Three bosons in a row of four wells, in one dimension

Three bosons (ħ = m = 1) move in the continuum on the whole line, in the potential v(x) = −6/cosh²((x + 3.75)/0.75) − 6/cosh²((x + 1.25)/0.75) − 5/cosh²((x − 1.25)/0.75) − 5.5/cosh²((x − 3.75)/0.75). They have the Gaussian repulsion w(r) = exp(−r²). E is the lowest level, and E′ the second level.

Bounds, including those on v, orbital energies and Onsager's cost, are rounded outwards (lower ones down, upper ones up). Gaps come from the printed numbers.

Cutting the line at ±7 with Neumann conditions can only lower E, and v ≥ −0.005 outside. With one, two or three particles out there, their repulsion dropped and the rest bounded as below, the energy is at least −8.339 − 0.005 = −8.344, −4.225 − 2 × 0.005 = −4.235 or −3 × 0.005 = −0.015. So a lower bound for |x| < 7 holds on the whole line, up to −8.344.

Inside the cuts, orbitals 1 to 5 have energies of at least −4.225, −4.125, −3.747, −3.399, −1.667. Dropping w gives E ≥ −3 × 4.225 = −12.675.

Onsager: w is positive definite, so the three particles with countercharges 0.9, 1, 0.2 and 0.4 at −3.75, −1.25, 1.25 and 3.75 have energy ≥ 0, self-terms included. In place of their repulsion, v gains 0.9w(|x + 3.75|) + w(|x + 1.25|) + 0.2w(|x − 1.25|) + 0.4w(|x − 3.75|), at a cost of ½(3 + 0.9² + 1² + 0.2² + 0.4²)w(0) + 1.18w(2.5) + 0.58w(5) + 0.36w(7.5) ≤ 2.508. The new levels inside the cuts give E ≥ −3 × 3.418 − 2.508 = −12.762, worse than dropping w.

A preliminary trial state gives E ≤ −12.08. Bazley's inequality w ≥ P[P(w + c)⁻¹P]⁻¹P − c holds for any projection P and shift c > 0. If P keeps the orbital products with energy under the cutoff −12.08 + 3c, all others stay at or above −12.08, and a finite matrix gives the bound. Projected singly, the pairs in the orbitals (1,1,1), even or odd under exchange, would trade means for harmonic means:
pair | number | ⟨w⟩ | 1/⟨1/(w + 0.2)⟩ − 0.2
(1,1) even | 3 | 0.476 | 0.200
First order is about −12.675 + 3 × 0.476 ≈ −11.247. The cutoff −11.48 keeps twelve states and gives −12.093. The best trial state's main configurations in the first eight orbitals have these uncertified weights.
orbitals | energy | in that matrix's lowest state | in the best trial state
(1,1,3) | −2 × 4.225 − 3.747 = −12.197 | 0.5009 | 0.4946
(2,2,3) | −2 × 4.125 − 3.747 = −11.997 | 0.2798 | 0.2837
(1,2,3) | −4.225 − 4.125 − 3.747 = −12.097 | 0.2167 | 0.2195
(1,1,1) | −3 × 4.225 = −12.675 | 0.0015 | 0.0009
(1,2,2) | −4.225 − 2 × 4.125 = −12.475 | 0.0008 | 0.0005
(1,3,5) | −4.225 − 3.747 − 1.667 = −9.639 | left out | 0.0003
all others | – | 0.0003 | 0.0005

Rayleigh–Ritz with walls at ±7 gives upper bounds, and gaps are relative to w's effect, 0.590.
c | cutoff | Neumann states | lower | upper | gap | time
0.2 | −11.48 | 12 | −12.0926 | −12.0837 | 1.5% | 30 ms
1 | −9.08 | 36 | −12.0865 | −12.0847 | 0.31% | 30 ms
2 | −6.08 | 128 | −12.08535 | −12.08512 | 0.039% | 40 ms
3 | −3.08 | 308 | −12.085222 | −12.085167 | 0.0093% | 60 ms
5 | 2.92 | 921 | −12.085191 | −12.085178 | 0.0022% | 0.31 s
At the fixed cutoff −3.08, c = 0.15 gives −12.085548, c = 1.5 gives −12.085261, c = 3 gives −12.085222 and c = 3.3 gives only the omitted states' −3.08 − 3 × 3.3 = −12.98. Altogether −12.085191 ≤ E ≤ −12.085178.

The same method encloses the other states.
state | bound without w (inside the cuts) | main orbitals and weight | lower | upper | minus E
second level | −12.575 | (1,1,1), 54% | −11.846530 | −11.846439 | [0.238648, 0.238752]
third level | −12.475 | (1,1,4), 33% | −11.708999 | −11.708944 | [0.376179, 0.376247]

Other repulsions give:
w | E | E′ − E
0.1 exp(−r²) | [−12.56000, −12.55996] | [0.15047, 0.15057]
0.25 exp(−r²) | [−12.42784, −12.42768] | [0.17929, 0.17964]
0.5 exp(−r²) | [−12.22470, −12.22423] | [0.11901, 0.11952]
1.5 exp(−r²) | [−12.07177, −12.07166] | [0.36283, 0.36321]